One electron on the bare nuclei of C₄H₆O (SMILES CC#CCO)

The 11 nuclei of C₄H₆O are fixed by this idealized Z-matrix, in bohr and degrees:
C1
C2 C1 2.75
C3 C2 2.25 C1 180
C4 C3 2.75 C2 180
O5 C4 2.7 C3 110
H6 C1 2.05 C2 111 O5 −30
H7 C1 2.05 C2 111 H6 120
H8 C1 2.05 C2 111 H6 −120
H9 C4 2.05 C3 111 O5 −120
H10 C4 2.05 C3 111 O5 120
H11 O5 1.85 C4 106 C3 45
One nonrelativistic electron in ℝ³ has H = −½Δ − Σ Zᵢ/rᵢ in atomic units. We enclose the deepest levels of this ion, C₄H₆O³⁷⁺.

Bounds are rounded outwards (lower ones down, upper ones up). Percentages come from the printed numbers.

Near a nucleus Z, the other 10 attract by Φ + U₁ + U₂ + …, where the multipole Uₗ has the angular mean square (Mₗrˡ)²/(2l+1), so M₁ is the field. Its 1s level should be near e = −Z²/2 − Φ. Distances are shown rounded, but all sums use them unrounded.
C1: Φ = 6/2.75 + 6/5 + 6/7.75 + 8/9.04 + 3×1/2.05 + 2×1/8.70 + 1/8.50 ≈ 6.852, so e ≈ −24.852. The fields, 0.79 from C2, 0.24 from C3, 0.24 from H6, 0.24 from H7 and 6 more, combine to M₁ = 1.01; M₂ = 0.256 and M₃ = 0.219.
C2: Φ = 6/2.75 + 6/2.25 + 6/5 + 8/6.44 + 3×1/3.98 + 2×1/6.05 + 1/6.13 ≈ 8.538, so e ≈ −26.538. The fields, 1.2 from C3, 0.79 from C1, 0.24 from C4, 0.19 from O5 and 6 more, combine to M₁ = 0.720; M₂ = 0.927 and M₃ = 0.138.
C3: Φ = 6/5 + 6/2.25 + 6/2.75 + 8/4.46 + 3×1/6.05 + 2×1/3.98 + 1/4.54 ≈ 9.060, so e ≈ −27.060. The fields, 1.2 from C2, 0.79 from C4, 0.40 from O5, 0.24 from C1 and 6 more, combine to M₁ = 0.336; M₂ = 0.945 and M₃ = 0.136.
C4: Φ = 6/7.75 + 6/5 + 6/2.75 + 8/2.7 + 3×1/8.70 + 2×1/2.05 + 1/3.67 ≈ 8.712, so e ≈ −26.712. The fields, 1.1 from O5, 0.79 from C3, 0.24 from C2, 0.24 from H9 and 6 more, combine to M₁ = 1.08; M₂ = 0.318 and M₃ = 0.292.
O5: Φ = 6/9.04 + 6/6.44 + 6/4.46 + 6/2.7 + 1/9.50 + 1/9.93 + 1/10.3 + 2×1/3.87 + 1/1.85 ≈ 6.521, so e ≈ −38.521. The fields, 0.82 from C4, 0.30 from C3, 0.29 from H11, 0.14 from C2 and 6 more, combine to M₁ = 1.38; M₂ = 0.335 and M₃ = 0.166.

Cutting space into disjoint balls and their exterior, with Neumann conditions, lowers every level. For a nucleus alone in a ball of radius d, the slopes of hydrogen's regular s and p solutions at Zd give floors, in units of Z²: O (d = 1.1) has its first two levels above −0.501×64 and −0.151×64; C (d = 0.9) has its first two levels above −0.504×36 and −0.183×36; H (d = 0.6) has no level under −2.557. In C3's ball the others attract by at most Σ Z/(distance − 0.9) ≈ 6/4.1 + 6/1.35 + 6/1.85 + 8/3.56 + 3×1/5.15 + 2×1/3.08 + 1/3.64, which rounds up to 13.0. The exterior's potential is harmonic, so it is lowest on some ball's surface. For each ball, here are that attraction, the floors under its first two levels, and the floor under the potential on its surface.
ball | others | first | second | surface
C1 | 9.6 | −27.8 | −16.2 | −16.3
C2 | 12.2 | −30.4 | −18.8 | −18.9
C3 | 13.0 | −31.2 | −19.6 | −19.7
C4 | 12.6 | −30.8 | −19.2 | −19.3
O5 | 9.9 | −42.0 | −19.6 | −17.2
H11 (the worst H) | 12.6 | −15.2 | – | −14.3
So at most 5 levels lie under ρ = −19.7, set by C3's surface, and the ground energy is at least −42, against −722 for the united atom.

With that count, Temple's lower bound lies about σ²/(−19.7 − e) under the energy of a trial function with variance σ². A plain 1s has σ² ≈ M₁²/Z² + 9M₂²/2Z⁴ + 45M₃²/Z⁶. The factor 1 + Σ Uₗ(1/(lZ²) + r/((l+1)Z)), over l ≤ L, cancels those multipoles and gains about 9M₁²/4Z⁴ + 15M₂²/2Z⁶ + 525M₃²/8Z⁸.
C1: σ² ≈ 1.01²/36 + 0.256²/288 + 0.219²/1037 ≈ 0.029, and with every remainder bounded it is at most 0.029, costing 0.029/5.15 = 0.0056. Polarizing gains 0.0018 + 1.1×10⁻⁵ + 1.9×10⁻⁶, and leaves σ² ≤ 0.00046, 0.00011, 4.5×10⁻⁵ for L = 1, 2, 3.
C2: σ² ≈ 0.720²/36 + 0.927²/288 + 0.138²/1037 ≈ 0.017, and with every remainder bounded it is at most 0.018, costing 0.018/6.84 = 0.0026. Polarizing gains 0.00090 + 0.00014 + 7.4×10⁻⁷, and leaves σ² ≤ 0.0034, 9.3×10⁻⁵, 5.5×10⁻⁵ for L = 1, 2, 3.
C3: σ² ≈ 0.336²/36 + 0.945²/288 + 0.136²/1037 ≈ 0.0063, and with every remainder bounded it is at most 0.0064, costing 0.0064/7.36 = 0.00087. Polarizing gains 0.00020 + 0.00014 + 7.2×10⁻⁷, and leaves σ² ≤ 0.0033, 6.0×10⁻⁵, 3.2×10⁻⁵ for L = 1, 2, 3.
C4: σ² ≈ 1.08²/36 + 0.318²/288 + 0.292²/1037 ≈ 0.033, and with every remainder bounded it is at most 0.034, costing 0.034/7.01 = 0.0049. Polarizing gains 0.0020 + 1.6×10⁻⁵ + 3.3×10⁻⁶, and leaves σ² ≤ 0.00054, 0.00016, 5.2×10⁻⁵ for L = 1, 2, 3.
O5: σ² ≈ 1.38²/64 + 0.335²/910 + 0.166²/5825 ≈ 0.030, and with every remainder bounded it is at most 0.031, costing 0.031/18.8 = 0.0016. Polarizing gains 0.0010 + 3.2×10⁻⁶ + 1.1×10⁻⁷, and leaves σ² ≤ 0.00017, 1.5×10⁻⁵, 9.2×10⁻⁶ for L = 1, 2, 3.

Lehmann's method treats the 5 functions together: if (H−λ)(H−ρ) is negative on the span of m of them, m levels lie between λ and ρ. Terms between sites are bounded by Cauchy–Schwarz. This and Ritz's upper bounds take 0.6 s of interval arithmetic. The table has each level's enclosure without polarization, its widths before rounding as L grows, and the best enclosure.
level | near | L=0 | widths at L=1, 2, 3 | best | width/Φ
1 | O5 | [−38.5226, −38.5209] | 9×10⁻⁶, 7×10⁻⁷, 4×10⁻⁷ | [−38.5220116, −38.5220111] | 8×10⁻⁶%
2 | C3 | [−27.06110, −27.06020] | 0.0005, 2×10⁻⁵, 2×10⁻⁵ | [−27.06057, −27.06054] | 0.0003%
3 | C4 | [−26.7168, −26.7120] | 8×10⁻⁵, 2×10⁻⁵, 9×10⁻⁶ | [−26.714060, −26.714050] | 0.0001%
4 | C2 | [−26.5410, −26.5383] | 0.0005, 3×10⁻⁵, 2×10⁻⁵ | [−26.53947, −26.53944] | 0.0004%
5 | C1 | [−24.8580, −24.8522] | 9×10⁻⁵, 2×10⁻⁵, 9×10⁻⁶ | [−24.854091, −24.854081] | 0.0001%

The C levels spread over at least 2.20, from C3 up to C1. To more digits C4's e is in [−26.7120061, −26.7120060], so level 3 lies between 0.00204 and 0.00206 below it. The balls' −42 was 9.0% too low.